Is there a complete gap above band 1 of a hexagonal lattice with space group P3̄1m?

An atom in the infinite continuum has H = −∇² + V with

V = −0.5 [cos x + cos y + cos(x − y)] − 0.3 [cos(2x − y + z) + cos(x − 2y − z) + cos(x + y − z)].

The coordinates are the phases bᵢ·r of the cell's reciprocal basis, so ∇² = ∂x² + ∂x∂y + ∂y² + 0.5∂z², with energies in units of ħ²b₁²/2m. Reciprocal vectors G = (h, j, l) have integer entries, and |G|² = h² + hj + j² + 0.5l². Bound Δ = min E₂(k) − max E₁(k), over the whole Brillouin zone of the primitive cell. Γ is the point k = 0.

Bounds are rounded outwards (lower ones down, upper ones up), and squared distances are rounded up. Percentages and bounds on Δ come from the printed numbers, unless marked “before rounding” or “by slope”.

Term by term, V ≥ v = −(0.5×3 + 0.3×3) = −2.4. Treated as separate oscillators (uncertified), the wells give Δ ≈ 0.95.

well at (in units of π) | per primitive cell | V | curvatures κ | quanta √(2κ) | lowest level
(0, 0, 0) | 1 | −2.40 | 0.450, 2.10, 2.10 | 0.949, 2.05, 2.05 | 0.12
(2/3, 4/3, 0) | 2 | −0.15 | 0.450, 0.975, 0.975 | 0.949, 1.40, 1.40 | 1.72

Symmetry and time reversal leave 1/12 of the zone, a polyhedron with corners A = (0, 0, 1/2), A′ = (0, 0, −1/2), L = (1/2, 0, 1/2), L′ = (1/2, 0, −1/2), H = (1/3, 1/3, 1/2) and H′ = (1/3, 1/3, −1/2), where |k|² ≤ 11/24. Plane waves up to a cutoff give upper bounds. On the rest H(k) ≥ d(G) = (|G| − |k|max)² − 2.4. If every d exceeds 0.2, subtracting Σ V|G⟩⟨G|V/(d − 0.2) over them (Schur) gives a lower matrix, whose levels below 0.2 are lower bounds at every k. Where a coarse search puts the edges, the two matrices give:

G² up to | waves | least d | E₁ at H | E₂ at A
2 | 23 | (√3 − 0.677)² − 2.4 ≈ −1.3 | ≤ −0.235, no lower bound | ≤ −0.245, no lower bound
4.5 | 73 | (√5 − 0.677)² − 2.4 ≈ 0.03 | ≤ −0.403, no lower bound | ≤ −0.266, no lower bound
7.5 | 157 | (√8 − 0.677)² − 2.4 ≈ 2.2 | [−0.4328, −0.4237] | [−0.2788, −0.2763]
11.5 | 273 | (√12 − 0.677)² − 2.4 ≈ 5.4 | [−0.4282, −0.4270] | [−0.277201, −0.277141]
16 | 443 | (√16.5 − 0.677)² − 2.4 ≈ 9.1 | [−0.427742, −0.427701] | [−0.277173, −0.277164]

With 443 waves, the symmetry points and corners show that Δ ≤ −0.277 + 0.428 = 0.151:

k | levels for V = 0 | E₁ | E₂
Γ | 0, 1/2 (×2) | [−0.512, −0.511] | [0.018, 0.019]
A | 1/8 (×2) | [−0.454, −0.453] | [−0.278, −0.277]
M = (1/2, 0, 0) | 1/4 (×2) | [−0.483, −0.482] | [0.057, 0.058]
K = (1/3, 1/3, 0) | 1/3 (×3) | [−0.480, −0.479] | [0.062, 0.063]
L | 3/8 (×4) | [−0.431, −0.430] | [−0.231, −0.230]
H | 11/24 (×6) | [−0.428, −0.427] | [−0.224, −0.223]

In between, use that H(k) − |k|² is affine in k. Cut the domain into eight cells and freeze the lowest state of each centre. Its energy is at least E₁ and convex in k, so the corners prove E₁ ≤ −0.316:

corners (worst 6 cells) | top Ritz value there
(1/6, 1/6, 0), L, H, H′ | −0.448, −0.337, −0.352, −0.316
A, L, (1/4, 0, 0), (1/6, 1/6, 0) | −0.360, −0.318, −0.483, −0.471
(1/4, 0, 0), A′, L′, (1/6, 1/6, 0) | −0.483, −0.360, −0.319, −0.471
(1/6, 1/6, 0), L, L′, H′ | −0.449, −0.321, −0.357, −0.331
(1/6, 1/6, 0), A′, L′, H′ | −0.433, −0.334, −0.363, −0.335
A, L, H, (1/6, 1/6, 0) | −0.335, −0.363, −0.335, −0.433

For E₂, cut the domain afresh, and in each cell add to the lower matrix a large multiple of the projector on the centre's lowest state. That has rank one, so the least eigenvalue μ is still at most E₂. For any point c, μ − |k − c|² is concave in k, so its least value at the corners bounds the whole cell. With rounded entries this gives E₂ ≥ −0.461:

corners (worst 6 cells) | μ there | c | squared distance to c | least difference
A, A′, (1/4, 0, 0), (1/6, 1/6, 0) | −0.336, −0.336, 0.039, 0.044 | (0, 0, 0) | 0.125, 0.125, 0.063, 0.084 | −0.461
(1/6, 1/6, 0), L, L′, H′ | 0.041, −0.301, −0.284, −0.278 | (0.42, 0.15, 0.02) | 0.061, 0.133, 0.153, 0.161 | −0.439
(1/6, 1/6, 0), L, H, H′ | 0.040, −0.284, −0.279, −0.295 | (0.42, 0.17, −0.01) | 0.066, 0.152, 0.151, 0.141 | −0.436
(1/4, 0, 0), L, L′, (1/6, 1/6, 0) | 0.039, −0.295, −0.295, 0.044 | (0.5, 0, 0) | 0.063, 0.125, 0.125, 0.084 | −0.420
(1/4, 0, 0), A′, L′, (1/6, 1/6, 0) | 0.027, −0.313, −0.271, 0.032 | (0.21, 0, −0.5) | 0.127, 0.045, 0.085, 0.148 | −0.358
A, L, (1/4, 0, 0), (1/6, 1/6, 0) | −0.313, −0.271, 0.027, 0.031 | (0.21, 0, 0.5) | 0.045, 0.085, 0.127, 0.148 | −0.358

Conversely, E₁ ≥ −0.427742 at H and E₂ ≤ −0.277164 at A, so Δ ≤ 0.150578. The slack is the distance to that, as a share of its size. Now bisect the worst cell repeatedly, each half keeping its parent's bound if that is better. Here the corner values and distances aren't rounded. For comparison, the last column uses only that √(E + 2.4) has slope at most 1 in k, with at least as many cells.

cells | max E₁ ≤ | min E₂ ≥ | Δ ≥ | slack | time | Δ ≥, by slope
3 + 3 | −0.240 | −0.520 | −0.280 | 286% | 0.5 s | −3.094
8 + 8 | −0.316 | −0.461 | −0.145 | 196% | 1.9 s | −2.256
40 + 40 | −0.370 | −0.299 | 0.071 | 53% | 9.9 s | −1.154
200 + 200 | −0.414 | −0.279 | 0.135 | 10% | 52 s | −0.522
800 + 800 | −0.4267 | −0.2772 | 0.1495 | 0.72% | 180 s | −0.216

So 0.1495 ≤ Δ ≤ 0.150578, and the gap is complete. Before rounding, the cutoff's uncertainty in the two levels behind the upper bound makes up 4.7% of this interval. Discarding the cells whose bounds rule them out puts the minimum within 0.032 of A′, up to symmetry. The oscillator estimate is about 6.3 to 6.4 times the gap.

The same proof at other depths gives:

V scaled by | max E₁ | min E₂ | Δ
0.25 | [0.304, 0.308] | [0.097, 0.099] | [−0.211, −0.205]
0.5 | [0.099, 0.106] | [0.015, 0.017] | [−0.091, −0.082]
0.75 | [−0.147, −0.139] | [−0.113, −0.112] | [0.026, 0.035]
1 | [−0.427742, −0.4267] | [−0.2772, −0.277164] | [0.1495, 0.150578]

The gap opens between 0.5 and 0.75 times this depth.